Blume–Capel model on the fluorite lattice, with J₁, J₂ and D

The infinite fluorite lattice has sites (0,0,0) of type A and (1,1,−1), (1,1,1) of type B, repeated with periods (2,2,0), (2,0,2) and (0,2,2), with metric R² = x² + y² + z². Each site has a spin S = 0 or ±1, and H = Σ J SᵢSⱼ + Σ D Sᵢ², counting each pair once, with couplings labelled by symmetry class.

class | R² | example | pairs per site
1 | 3 | (0,0,0) to (1,1,1), A–B | 8/3
2 | 4 | (−1,1,1) to (1,1,1), B–B | 2

Bound the ground-state energy per site, E₀, for (J₁, J₂, D) = (2, 1, 3), (3, 2, 6) and (−3, 1, 1).

With spatial averages Q = ⟨S²⟩ and C = ⟨SᵢSⱼ⟩, the energy per site is E = (8/3)J₁C₁ + 2J₂C₂ + (1/3)DQ_A + (2/3)DQ_B. An inequality that holds in every state of a small cluster can be averaged over all the cluster's symmetry images. That makes it a linear constraint on these moments in any configuration, periodic or not. Below, a, b, c, … are the values on a cluster's sites, in order, and brackets give the classes of their pairs. Each step adds a constraint that the last optimum violates, and minimizes E again. The steps were picked from a wider search, with the final certificate known.

For (2, 1, 3), E = Q_A + 2Q_B + (16/3)C₁ + 2C₂. Term by term, E ≥ −22/3 at the moments (Q_A, Q_B, C₁, C₂) = (0, 0, −1, −1).
On the pair a (−1,1,1), b (1,1,1) [types BB; in class 2], a² + b² + 2ab ≥ 0 in all 3² states, so L₁ = Q_B + C₂ ≥ 0. It was −1 at the last optimum; now linear programming gives E ≥ −16/3 at (0, 0, −1, 0).
On (0,0,0), (1,1,1) [types AB; in class 1], a² + ab ≥ 0 in all 3² states, so L₂ = Q_A + C₁ ≥ 0. It was −1; now E ≥ −13/3 at (1, 0, −1, 0).
On the triangle a (0,0,0), b (−1,1,1), c (1,1,1) [types ABB; ab, ac in class 1; bc in 2], 2a² + b² + c² + 3ab + 3ac + 2bc ≥ 0 in all 3³ states, so L₃ = Q_A + Q_B + 3C₁ + C₂ ≥ 0. It was −2; now E ≥ −7/9 at (1, 0, −1/3, 0).
On the sites of L₃, b² + c² + ab + ac + 2bc ≥ 0 in all 3³ states, so L₄ = Q_B + C₁ + C₂ ≥ 0. It was −1/3; now E ≥ −2/3 at (1, 0, −1/2, 1/2).
The certificate is E + 2/3 = (5/3)L₃ + (1/3)L₄ + (2/3)(1 − Q_A), in which no term is negative. From above, a search of periodic cells suggests S = −1 where x + y + z ≡ 1 mod 4; S = +1 for 0; otherwise S = 0 (3-site cell). Per cell SᵢSⱼ sums to −4 over 8 and 0 over 6 pairs, and the moments are (1, 1/2, −1/2, 0), so E₀ = −2/3.
Relative to the ordering energy (a uniformly random configuration’s energy minus this one’s), 2 + 2/3 = 8/3, the gap went 250%, 175%, 138%, 4.2%, 0, and dropping one constraint reopens it to 63% (L₃) or 4.2% (L₄).

For (3, 2, 6), E = 2Q_A + 4Q_B + 8C₁ + 4C₂. With L₁ to L₄, E ≥ 0 at (0, 0, 0, 0).
The certificate is E = 2L₃ + 2L₄. Take S = 0 everywhere. Per cell SᵢSⱼ sums to 0 over 8 and 0 over 6 pairs, which matches the optimum, so E₀ = 0.
Relative to the ordering energy, 4, dropping one constraint reopens the gap to 50% (L₃) or 17% (L₄).

For (−3, 1, 1), E = (1/3)Q_A + (2/3)Q_B − 8C₁ + 2C₂. With L₁ to L₄, E ≥ −28/3 at (0, 1, 1, −1).
On the sites of L₂, a² − ab ≥ 0 in all 3² states, so L₅ = Q_A − C₁ ≥ 0. It was −1; now E ≥ −9 at (1, 1, 1, −1).
On the sites of L₃, −ab − ac + bc ≥ −1 in all 3³ states, so L₆ = 1 − 2C₁ + C₂ ≥ 0. It was −2; now E ≥ −17/3 at (1, 0, 1, 1).
On the sites of L₁, the integer N = b−a has ⟨N⟩ = 0 and ⟨N²⟩ = 2Q_B − 2C₂, so N(N−1) ≥ 0 gives L₇ = Q_B − C₂ ≥ 0. It was −1; now E ≥ −5 at (1, 1, 1, 1).
The certificate is E + 5 = (1/3)L₅ + (8/3)L₆ + (2/3)L₇ + (7/3)(1 − C₁). Take S = +1 everywhere. Per cell SᵢSⱼ sums to 8 over 8 and 6 over 6 pairs, which matches the optimum, so E₀ = −5.
Relative to the ordering energy, 2/3 + 5 = 17/3, the gap went 76%, 71%, 12%, 0, and dropping one constraint reopens it to 5.9% (L₅), 71% (L₆) or 12% (L₇). For general couplings the multipliers are D/3 on L₅, (6J₂ + 2D)/3 on L₆, 2D/3 on L₇ and (−8J₁ − 12J₂ − 5D)/3 on (1 − C₁). Varying D alone, the proof holds for 0 ≤ D ≤ 12/5.

The searches whose results were kept took 0.2 s.